Five particles of charge −1 and one of charge 3 in a parabolic dot, at coupling 0.01

In the 3D continuum and in oscillator units, H = Σ (pᵢ² + rᵢ²)/2 + 0.01Σ qᵢqⱼ/rᵢⱼ, with each pair counted once, q = −1 for five particles and q = 3 for one, and no exchange symmetry imposed. Bound the lowest energy E.

Final and intermediate bounds are rounded outwards (lower ones down, upper ones up). Gaps come from the printed numbers.

1. Hall and Post's identity. Σ pᵢ² = ((Σ pᵢ)² + Σ (pᵢ − pⱼ)²)/6, and the same holds for positions. A pair has r = rᵢⱼ, −i∇ = (pᵢ − pⱼ)/2 and g = 3qᵢqⱼ times the coupling. H is the centre of mass, at 3/2, plus 1/3 of a sum over pairs of h = −∇² + r²/4 + g/r, with g = 0.03 for ten −− pairs and −0.09 for five +− pairs. Replacing each h by its lowest level bounds E from below. That is an s level, so only s levels count here. At g = 0 the first two are 3/2 and 7/2. In the first, ⟨1/r⟩ = √(2/π), which is between 0.79788 and 0.79789, ⟨r⟩ is twice that, and 1/r has the variance 1 − 2/π < 0.3634.

2. Shared kinetic energy and Bazley. An attraction can take a share t of the kinetic energy, which makes a hydrogen atom at −g²/(4t) and leaves an oscillator scaled by √(1 − t). By Cauchy–Schwarz, a repulsion lifts the lowest level by at least g/⟨r⟩, up to the next s level (Bazley).
g = 0.03: h ≥ 1.5 + min(0.03/(2·0.79789), 2) ≥ 1.5187995
g = −0.09: h ≥ 1.5·√0.95 − 0.09²/(4·0.05) ≥ 1.4215191
So E ≥ 3/2 + (10/3)·1.5187995 + (5/3)·1.4215191 ≥ 8.931863.

3. Temple's inequality. In the ground state at g = 0, h has the mean 3/2 + g√(2/π) and the variance g²(1 − 2/π). If the mean is below the second s level, the lowest is at least mean − variance/(second − mean). A repulsion only raises levels, and for an attraction, Weyl's inequality bounds the second s level by the oscillator's second plus the atom's first.
g = 0.03: the second s level is at least 3.5, and the mean is between 1.5239365 and 1.5239366, so h ≥ 1.5239365 − 0.3634·0.03²/(3.5 − 1.5239366) ≥ 1.5237709.
g = −0.09: the second s level is at least 3.5·√0.966 − 0.09²/(4·0.034) ≥ 3.380, and the mean is between 1.4281903 and 1.4281904, so h ≥ 1.4281903 − 0.3634·0.09²/(3.380 − 1.4281904) ≥ 1.4266821.
So E ≥ 3/2 + (10/3)·1.5237709 + (5/3)·1.4266821 ≥ 8.957039.

4. A squeezed Gaussian. Any state's mean energy bounds E from above. Take the ground state without charges, and multiply the variance of each relative (Jacobi) mode by some u, which makes its energy 0.75(u + 1/u). A pair whose variance is multiplied by s has ⟨1/r⟩ = √(2/π)/√s. A like pair has its group's factor. The variance of a +− pair comes from each particle's offset from its group's centre, with the share (n − 1)/(2n) for a group of n, and the rest from the centres' separation. Take u = 1.003 for the four modes within the negative charges and 0.976 for the motion of one sign against the other. A +− pair's variance is then multiplied by 0.4·1.003 + 0.6·0.976 = 0.9868.
The relative oscillators give 0.75·(4·(1.003 + 1/1.003) + 0.976 + 1/0.976) ≤ 7.5004696, and the charges 0.01·√(2/π)·(10/√1.003 − 15/√0.9868) ≤ −0.0408114. So E ≤ 3/2 + 7.5004696 − 0.0408114 ≤ 8.959659.

Result: 8.957039 ≤ E ≤ 8.959659. Relative to the attraction in the free ground state, 5·0.03·√(2/π) ≈ 0.120, the gaps are 23.2% (shared kinetic energy and Bazley) and 2.2% (Temple). So the charges lower the energy from 9.

Second case. H = Σ (pᵢ² + rᵢ²)/2 + 0.03Σ qᵢqⱼ/rᵢⱼ, with each pair counted once, q = −1 for five particles and q = 3 for one, and no exchange symmetry imposed.

1. Hall and Post's identity. H is the centre of mass, at 3/2, plus 1/3 of a sum over pairs of h = −∇² + r²/4 + g/r, with g = 0.09 for ten −− pairs and −0.27 for five +− pairs.

2. Shared kinetic energy and Bazley.
g = 0.09: h ≥ 1.5 + min(0.09/(2·0.79789), 2) ≥ 1.556398
g = −0.27: h ≥ 1.5·√0.85 − 0.27²/(4·0.15) ≥ 1.261431
So E ≥ 3/2 + (10/3)·1.556398 + (5/3)·1.261431 ≥ 8.79037.

3. Temple's inequality.
g = 0.09: the second s level is at least 3.5, and the mean is between 1.571809 and 1.571810, so h ≥ 1.571809 − 0.3634·0.09²/(3.5 − 1.571810) ≥ 1.570282.
g = −0.27: the second s level is at least 3.5·√0.9 − 0.27²/(4·0.1) ≥ 3.138, and the mean is between 1.284571 and 1.284572, so h ≥ 1.284571 − 0.3634·0.27²/(3.138 − 1.284572) ≥ 1.270277.
So E ≥ 3/2 + (10/3)·1.570282 + (5/3)·1.270277 ≥ 8.85140.

4. A squeezed Gaussian. Take u = 1.007 for the four modes within the negative charges and 0.93 for the motion of one sign against the other. A +− pair's variance is then multiplied by 0.4·1.007 + 0.6·0.93 = 0.9608.
The relative oscillators give 0.75·(4·(1.007 + 1/1.007) + 0.93 + 1/0.93) ≤ 7.504098, and the charges 0.03·√(2/π)·(10/√1.007 − 15/√0.9608) ≤ −0.127767. So E ≤ 3/2 + 7.504098 − 0.127767 ≤ 8.87634.

Result: 8.85140 ≤ E ≤ 8.87634. Relative to the attraction in the free ground state, 5·0.09·√(2/π) ≈ 0.359, the gaps are 23.9% (shared kinetic energy and Bazley) and 6.9% (Temple). So the charges lower the energy from 9.

Third case. H = Σ (pᵢ² + rᵢ²)/2 + 0.06Σ qᵢqⱼ/rᵢⱼ, with each pair counted once, q = −1 for five particles and q = 3 for one, and no exchange symmetry imposed.

1. Hall and Post's identity. H is the centre of mass, at 3/2, plus 1/3 of a sum over pairs of h = −∇² + r²/4 + g/r, with g = 0.18 for ten −− pairs and −0.54 for five +− pairs.

2. Shared kinetic energy and Bazley.
g = 0.18: h ≥ 1.5 + min(0.18/(2·0.79789), 2) ≥ 1.61279
g = −0.54: h ≥ 1.5·√0.7 − 0.54²/(4·0.3) ≥ 1.01199
So E ≥ 3/2 + (10/3)·1.61279 + (5/3)·1.01199 ≥ 8.5626.

3. Temple's inequality.
g = 0.18: the second s level is at least 3.5, and the mean is between 1.64361 and 1.64362, so h ≥ 1.64361 − 0.3634·0.18²/(3.5 − 1.64362) ≥ 1.63726.
g = −0.54: the second s level is at least 3.5·√0.8 − 0.54²/(4·0.2) ≥ 2.765, and the mean is between 1.06914 and 1.06915, so h ≥ 1.06914 − 0.3634·0.54²/(2.765 − 1.06915) ≥ 1.00665, and step 2's value stays.
So E ≥ 3/2 + (10/3)·1.63726 + (5/3)·1.01199 ≥ 8.6441.

4. A squeezed Gaussian. Take u = 1.01 for the four modes within the negative charges and 0.87 for the motion of one sign against the other. A +− pair's variance is then multiplied by 0.4·1.01 + 0.6·0.87 = 0.926.
The relative oscillators give 0.75·(4·(1.01 + 1/1.01) + 0.87 + 1/0.87) ≤ 7.51487, and the charges 0.06·√(2/π)·(10/√1.01 − 15/√0.926) ≤ −0.26988. So E ≤ 3/2 + 7.51487 − 0.26988 ≤ 8.7450.

Result: 8.6441 ≤ E ≤ 8.7450. Relative to the attraction in the free ground state, 5·0.18·√(2/π) ≈ 0.718, the gaps are 25.4% (shared kinetic energy and Bazley) and 14.1% (Temple). So the charges lower the energy from 9.